20 + 2 unequal charges on the sphere S² with the Riesz repulsion 1/r²

22 classical particles lie on the unit sphere in ℝ³: 20 of kind A with charge q = 1 and 2 of kind B with charge q = 10. A pair at chord distance r has the energy qq′ times 1/r². Enclose the lowest total energy E₀.

Bounds are rounded outwards (lower ones down, upper ones up). Unless stated otherwise, gaps come from the printed bounds, and shares of the gap are rounded so that they add up.

With t = x·y = 1 − r²/2, two unit charges have f(t) = 1/(2 − 2t). The zonal polynomials of S² are P₁ = t, P₂ = (3t² − 1)/2, P₃ = (5t³ − 3t)/2, P₄ = (35t⁴ − 30t² + 3)/8, … By the addition theorem, Σ_ij z_i z_j P_k(t_ij) ≥ 0 for any weights z.

First take z = q. Then any h = Σ c_k P_k ≤ f with c₁, c₂, … ≥ 0 gives E₀ ≥ [1600c₀ − 220h(1)]/2, as Σq = 40 and Σq² = 220. That is the Delsarte–Yudin problem for M = 80/11 ≈ 7.273 equal particles. If their low multipoles vanished, a particle's partners would have Σ t^j = M⟨t^j⟩ − 1, with the uniform average ⟨t^j⟩, that is −1, 1.4242, −1, 0.4545, … The best h of degree m touches f at the nodes t of their Gauss or Radau rule, with weights w, and proves 110 Σ w f. The table uses the unrounded t and w.
m | t (w) | f(t) | lower bound
1 | −0.159 (6.27) | 0.4313 | 297
2 | −1 (1.39), 0.080 (4.88) | 0.2500, 0.5438 | 330.1
3 | −7/9 (2.17), 1/6 (4.11) | 0.2813, 0.6000 | 338.0

A single h touches f at the same t for all pairs, whatever their charges. Instead give pairs of the kinds a and b their own h_ab = c_ab + Σ G_k[a, b] P_k ≤ f. If the matrices G_k are positive semidefinite, each multipole term T_k = ½ Σ_ij q_i q_j G_k[a_i, a_j] P_k(t_ij) is nonnegative, and E is a constant plus Σ_pairs qq′(f − h_ab) + Σ T_k. A certificate of degree 4, checked in interval arithmetic, is
h_AA = 0.8309 + 1.205 P₁ + 1.015 P₂ + 0.687 P₃ + 0.296 P₄
h_AB = 0.6807 + 0.71 P₁ + 0.375 P₂ + 0.121 P₃ + 0.003 P₄
h_BB = 0.5508 + 0.419 P₁ + 0.139 P₂ + 0.022 P₃ + 0.001 P₄
The G_k pass an exact positivity test, with determinants 0.00080, 0.00046, 0.00047, 0.00029. The constant is qq′c_ab for each pair, less ½q² Σ_k G_k[a, a] for each particle:
E₀ ≥ 190 × 0.8309 + 400 × 0.6807 + 100 × 0.5508 − 10 × 3.203 − 100 × 0.581 = 395.101.

Semidefinite programs give the best certificates. The middle columns are the dual optimum's nearest shell with at least 0.05 partners, as t (partners), and are uncertified.
degree | A around A | A around B | B around B | lower bound | seconds
1 | 0.063 (19) | −0.171 (20) | −0.464 (1) | 306 | 0.08
2 | 0.389 (12.96) | 0.055 (18.96) | −1 (1) | 351.8 | 0.1
4 | 0.67 (7.87) | 0.211 (13.18) | −0.699 (1) | 395.5 | 0.2
6 | 0.755 (5.08) | 0.34 (9.77) | −1 (0.97) | 411.75 | 0.2
8 | 0.771 (4.4) | 0.39 (8.16) | −0.936 (0.71) | 414.96 | 0.3
13 | 0.772 (4.36) | 0.391 (8.13) | −0.959 (0.99) | 415.05 | 0.4
22 | 0.773 (4.36) | 0.391 (8.05) | −0.963 (0.97) | 415.080 | 1.2

The best of 800 numerical descents (point group C2) has its nearest pairs in these ranges (up to four in a row).
pairs | t (partners) | energy of all such pairs
A around A | 0.82 to 0.71 (4.2), 0.64 (0.2), 0.46 to 0.11 (4.6), 0.05 to −0.01 (0.8) | 161.8553
A around B | 0.45 to 0.34 (8), −0.001 (1), −0.12 to −0.18 (6), −0.31 (1) | 228.5964
B around B | −0.95 (1) | 25.6261
So 415.080 ≤ E₀ ≤ 416.078. Relative to the upper bound, the gap is 19% with a single h of degree 3, and with matrices 26% at degree 1, 15% at 2, 4.9% at 4, 1.0% at 6, 0.27% at 8, 0.25% at 13 and 0.24% at 22.

From unrounded values, the last gap comes from f − h on AA pairs (47%), T₄ (11%), f − h on AB pairs (7%), T₇ (7%) and other terms, each no larger (28% in all). In the degree-22 certificate, the top eigenvectors of G₁, G₂, …, times the charges, weight a B 5.26, 3.2, 1.42, −0.12, −1, −1.31, −1.01, 1.41 times as much as an A, against the charge ratio 10.